Temple's bound for H₉⁸⁺ as a piece of the square lattice

Nuclei 1–9, each of charge 1, are fixed in the xy plane at (0,1), (0,2), (1,0), (1,1), (1,2), (1,3), (2,2), (2,3) and (3,2), in units of 1.5. An electron in ℝ³, at distances r₁, …, r₉ from them, has H = −½Δ − 1/r₁ − … − 1/r₉ in atomic units. We enclose its ground energy E from a trial function's mean ⟨H⟩ and variance σ².

Bounds are rounded outwards (lower ones down, upper ones up), and gaps come from the printed numbers. Each basis's ⟨H⟩ and Eckart's numerator are rounded up, and ρ and Eckart's denominator down.

The point group C₂v makes the sites within {1,8}, {2,6}, {3,9} and {4,7} equivalent. The distances, which the sums use unrounded, are
site | to 1,8 | to 2,6 | to 3,9 | to 4,7 | to 5 | others' charge/distance, summed | ⟨H⟩ in its 1s orbital
1 | 4.24 | 1.5, 3.35 | 2.12, 4.74 | 1.5, 3.35 | 2.12 | 3.32 | −3.61
2 | 1.5, 3.35 | 2.12 | 3.35, 4.5 | 2.12, 3 | 1.5 | 3.43 | −3.71
3 | 2.12, 4.74 | 3.35, 4.5 | 4.24 | 1.5, 3.35 | 3 | 2.74 | −3.13
4 | 1.5, 3.35 | 2.12, 3 | 1.5, 3.35 | 2.12 | 1.5 | 3.87 | −4.07
5 | 2.12 (×2) | 1.5 (×2) | 3 (×2) | 1.5 (×2) | – | 4.28 | −4.40

The ground state has no node, so the group leaves it unchanged, and all trial functions below are invariant too. If ρ is at most the next level of that symmetry, then ⟨(H−E)(H−ρ)⟩ ≥ 0, so E ≥ ⟨H⟩ − σ²/(ρ − ⟨H⟩) once ⟨H⟩ < ρ. Birman–Schwinger with N Sturmian shells on each of the 9 sites and a bounded tail certifies these floors under the first three such levels:
N | lowest | second | third | time
2 | −6.96 | −6.80 | −6.74 | 60 ms
4 | −4.97 | −4.25 | −4.03 | 70 ms
6 | −4.78 | −3.92 | −3.61 | 0.2 s
8 | −4.76 | −3.87 | −3.53 | 0.5 s
11 | −4.752 | −3.857 | −3.507 | 3.7 s
So take ρ = −3.86.

As a first trial function u, add up
2e^(−1.5rᵢ²) for i = 1,8;
−e^(−0.2rᵢ²) + 3e^(−1.5rᵢ²) for i = 2,6;
−e^(−0.2rᵢ²) + 5e^(−1.5rᵢ²) for i = 4,7;
4e^(−0.2r₅²) + 10e^(−1.5r₅²).
With T = −½Δ and V = T − H, normalized u has ⟨T⟩ = 1.144, ⟨V⟩ = 5.741, ‖Tu‖² = 3.22, 2⟨Tu,Vu⟩ = 15.62 and ⟨V²⟩ = 34.93. So ⟨H⟩ is in [−4.597, −4.596] and σ² = ‖Hu‖² − ⟨H⟩² ≈ 3.22 − 15.62 + 34.93 − 21.13, from unrounded integrals, is at most 1.41, which gives E ≥ −4.597 − 1.41/0.736 ≥ −6.52.

Now give each site Gaussians with exponents 0.04×2.5ʲ, j = 0–31 for s, 1–10 for p, 1–6 for d and 2–4 for f, and keep their combinations of that symmetry; the interval integrals take 103 s. Temple uses the Ritz vector, and Lehmann's bound is Temple's maximized over the basis, which grows in j or in angular momentum, whichever gives the smaller σ². The split is the percentage of σ² within 0.1 of a site, from 0.1 to 1, and beyond 1 (uncertified).
basis | size | ⟨H⟩ | σ² ≤ | split | Temple | Lehmann | its gap/(−E)
s, j≤3 | 20 | −4.674 | 0.811 | 39/52/9 | −5.68 | −5.62 | 20%
s, j≤6 | 35 | −4.733 | 0.420 | 76/21/3 | −5.22 | −5.18 | 9.4%
s, j≤10 | 55 | −4.734 | 0.127 | 53/36/11 | −4.88 | −4.88 | 3.1%
s, j≤15 | 80 | −4.7348 | 0.0673 | 12/68/20 | −4.812 | −4.805 | 1.5%
sp, j≤15 | 170 | −4.7460 | 0.0224 | 40/49/11 | −4.772 | −4.765 | 0.40%
spd, j≤15 | 254 | −4.74724 | 0.00749 | 96/3/1 | −4.7557 | −4.7554 | 0.17%
spd, j≤20 | 279 | −4.74724 | 0.00109 | 69/23/8 | −4.7485 | −4.7484 | 0.024%
spd, j≤25 | 304 | −4.747244 | 0.000453 | 25/54/21 | −4.74776 | −4.74764 | 0.0083%
spdf, j≤25 | 358 | −4.747260 | 0.000181 | 52/32/16 | −4.74747 | −4.74742 | 0.0034%
spdf, j≤31 | 388 | −4.7472605 | 0.000112 | 23/51/26 | −4.747387 | −4.747343 | 0.0017%
In the last row Temple's bound is 0.000112/0.887 ≈ 0.00013 under ⟨H⟩, and beats the Sturmian floor −4.752.

Raising the top exponent from 37253 to 3.6×10⁶ divides σ² by 6.9 and lifts Temple's bound by 0.0072, while the unrounded ⟨H⟩ moves by 7×10⁻⁹. A missing cusp costs variance in proportion to (charge × ψ)² at the site. The best ψ has |ψ| = 0.15 at {1,8}, |ψ| = 0.21 at {2,6}, |ψ| = 0.044 at {3,9}, |ψ| = 0.33 at {4,7} and |ψ| = 0.64 at {5}, which, counting every site, predicts shares of 6%, 12%, <1%, 28% and 54% (rounded to total 100%); within 0.1 of the sites, the row spd, j≤15 has 6%, 12%, <1%, 29% and 53% (rounded to total 100%).

Leaving out some of the 388 functions moves the two unrounded bounds as follows:
left out | ⟨H⟩ rises by | Lehmann falls by
j>10 | 6.6×10⁻⁶ | 0.074
exponents up to 0.1 | 5.8×10⁻⁷ | 3.2×10⁻⁶
p | 0.00070 | 0.011
d | 0.00080 | 0.0069
f | 1.6×10⁻⁵ | 0.00021
those on {1,8} | 0.0026 | 0.021
those on {2,6} | 0.0047 | 0.0044
those on {3,9} | 0.00021 | 0.00061
those on {4,7} | 0.012 | 0.012
those on {5} | 0.021 | 0.067

The second level's floor from N = 2, −6.80, is under E itself and can't serve as ρ. With ρ = −4.25 from N = 4, Temple's last gap would be 0.00023 in place of 0.00013. Ignoring symmetry, ρ couldn't exceed the first excited level, about −4.161 (uncertified), which would widen the gap at least 1.5-fold. Lehmann's method with two levels under ρ = −3.51 gives E ≥ −4.747320. Its floor for the second level of this symmetry, with the second Ritz value, puts that level in [−3.85065, −3.85049], which is [0.89661, 0.89683] above E. By Eckart's inequality, at most (⟨H⟩ − E)/(ρ − E) ≤ 6.0×10⁻⁵/0.887 ≤ 6.8×10⁻⁵ of the last Ritz vector's squared norm lies outside the true state. Altogether −4.74732 ≤ E ≤ −4.7472605.